The bottom of a frustrated band on an infinite decorated chain of four sites per cell

The operator cᵢ† puts a particle on site i. H is the sum of h over all shifts of the site numbers by multiples of 4. Enclose the lowest one-particle energy E₀ for
  (a) h = (c₁†c₂ + c₁†c₃ + c₁†c₄ − c₂†c₃ + c₂†c₅ + c₃†c₅ + c₃†c₆ + h.c.) − c₁†c₁ − c₃†c₃
  (b) h = (−2c₁†c₂ − 2c₁†c₃ − 2c₁†c₄ + c₂†c₃ + c₂†c₅ + c₃†c₅ + c₃†c₆ + h.c.) + 2c₁†c₁ + 2c₃†c₃ − c₄†c₄
  (c) h = (−c₁†c₂ + c₁†c₃ + c₁†c₄ + c₂†c₃ − c₂†c₅ + c₃†c₅ − c₃†c₆ + h.c.) − c₃†c₃ − c₄†c₄
  (d) h = (−2c₁†c₂ − 2c₁†c₃ + c₁†c₄ + c₂†c₃ − 2c₂†c₅ + c₃†c₅ + c₃†c₆ + h.c.) + c₁†c₁ + c₂†c₂ − c₄†c₄

Bounds, including intermediate ones, are rounded outwards (lower ones down, upper ones up). Percentages come from the rounded numbers as printed.

(a) For amplitudes that gain a phase z = exp(ik) per cell, H becomes
  [−1, 1 + z⁻¹, 1 + z⁻¹, 1]
  [1 + z, 0, −1 + z⁻¹, 0]
  [1 + z, −1 + z, −1, 0]
  [1, 0, 0, 0]
Making every hopping negative can only lower E₀, as replacing ψ by |ψ| shows. The least ratio Hψ/ψ of any positive ψ is then a lower bound (Barta). With all hoppings negative and z = 1, (5, 4, 5, 1) goes to (−24, −20, −23, −5), so E₀ ≥ −5.

With the true signs, and x = cos k in [−1, 1], the leading minors of H + 3.8 are
  2.8
  −2x + 8.64 ≥ 6.64, least at x = 1
  4x² − 7.6x + 6.992 ≥ 3.382, least at x = 0.95
  15.2x² − 30.88x + 17.9296 ≥ 2.2496, least at x = 1
The last is never negative and the others are positive, so by Sylvester's criterion E₀ ≥ −3.8. But det(H + 3.7) = 14.8x² − 29.38x + 9.6701 is −4.9099 at x = 1, so a level lies below −3.7.

Hence −3.8 ≤ E₀ ≤ −3.7, a gap of 3.1% of the upper bound's depth below the spectrum's mean (at −1/2). Numerically (uncertified) E₀ ≈ −3.7702, so the upper bound has 70% of the slack.

(b) Now H(z) is
  [2, −2 + z⁻¹, −2 + z⁻¹, −2]
  [−2 + z, 0, 1 + z⁻¹, 0]
  [−2 + z, 1 + z, 2, 0]
  [−2, 0, 0, −1]
With all hoppings negative and z = 1, (5, 5, 4, 3) goes to (−23, −23, −17, −13), so E₀ ≥ −23/5 = −4.6.

With the true signs, the leading minors of H + 3.7 are
  5.7
  4x + 16.09 ≥ 12.09, least at x = −1
  −8x² + 28.2x + 71.813 ≥ 35.613, least at x = −1
  −21.6x² + 84.14x + 117.5351 ≥ 11.7951, least at x = −1
So E₀ ≥ −3.7. But det(H + 3.6) = −20.8x² + 79.76x + 98.1696 is −2.3904 at x = −1, so a level lies below −3.6.

Hence −3.7 ≤ E₀ ≤ −3.6, a gap of 2.3% of the upper bound's depth below the spectrum's mean (at 3/4). Numerically E₀ ≈ −3.6178, so the lower bound has 82% of the slack.

(c) Now H(z) is
  [0, −1 − z⁻¹, 1 + z⁻¹, 1]
  [−1 − z, 0, 1 − z⁻¹, 0]
  [1 + z, 1 − z, −1, 0]
  [1, 0, 0, −1]
With all hoppings negative and z = 1, (7, 7, 8, 2) goes to (−32, −30, −36, −9), so E₀ ≥ −32/7 ≥ −4.58.

With the true signs, the leading minors of H + 3.4 are
  3.4
  −2x + 9.56 ≥ 7.56, least at x = 1
  4x² − 4.8x + 5.344 ≥ 3.904, least at x = 0.6
  9.6x² − 13.52x + 6.6656 ≥ 1.9054, least at x ≈ 0.704
So E₀ ≥ −3.4. But det(H + 3.3) = 9.2x² − 12.58x + 1.8781 is −2.4199 at x = 0.7, so a level lies below −3.3.

Hence −3.4 ≤ E₀ ≤ −3.3, a gap of 3.6% of the upper bound's depth below the spectrum's mean (at −1/2). Numerically E₀ ≈ −3.3582, so the upper bound has 58% of the slack.

(d) Now H(z) is
  [1, −2 − 2z⁻¹, −2 + z⁻¹, 1]
  [−2 − 2z, 1, 1 + z⁻¹, 0]
  [−2 + z, 1 + z, 0, 0]
  [1, 0, 0, −1]
With all hoppings negative and z = 1, (9, 8, 8, 2) goes to (−49, −44, −43, −11), so E₀ ≥ −11/2 = −5.5.

With the true signs, the leading minors of H + 3.7 are
  4.7
  −8x + 14.09 ≥ 6.09, least at x = 1
  16x² − 12.2x + 11.233 ≥ 8.9073, least at x ≈ 0.381
  43.2x² − 30.94x + 14.9391 ≥ 9.3992, least at x ≈ 0.358
So E₀ ≥ −3.7. But det(H + 3.6) = 41.6x² − 28.16x + 4.0976 is −0.6064 at x = 0.3, so a level lies below −3.6.

Hence −3.7 ≤ E₀ ≤ −3.6, a gap of 2.6% of the upper bound's depth below the spectrum's mean (at 1/4). Numerically E₀ ≈ −3.6071, so the lower bound has 93% of the slack.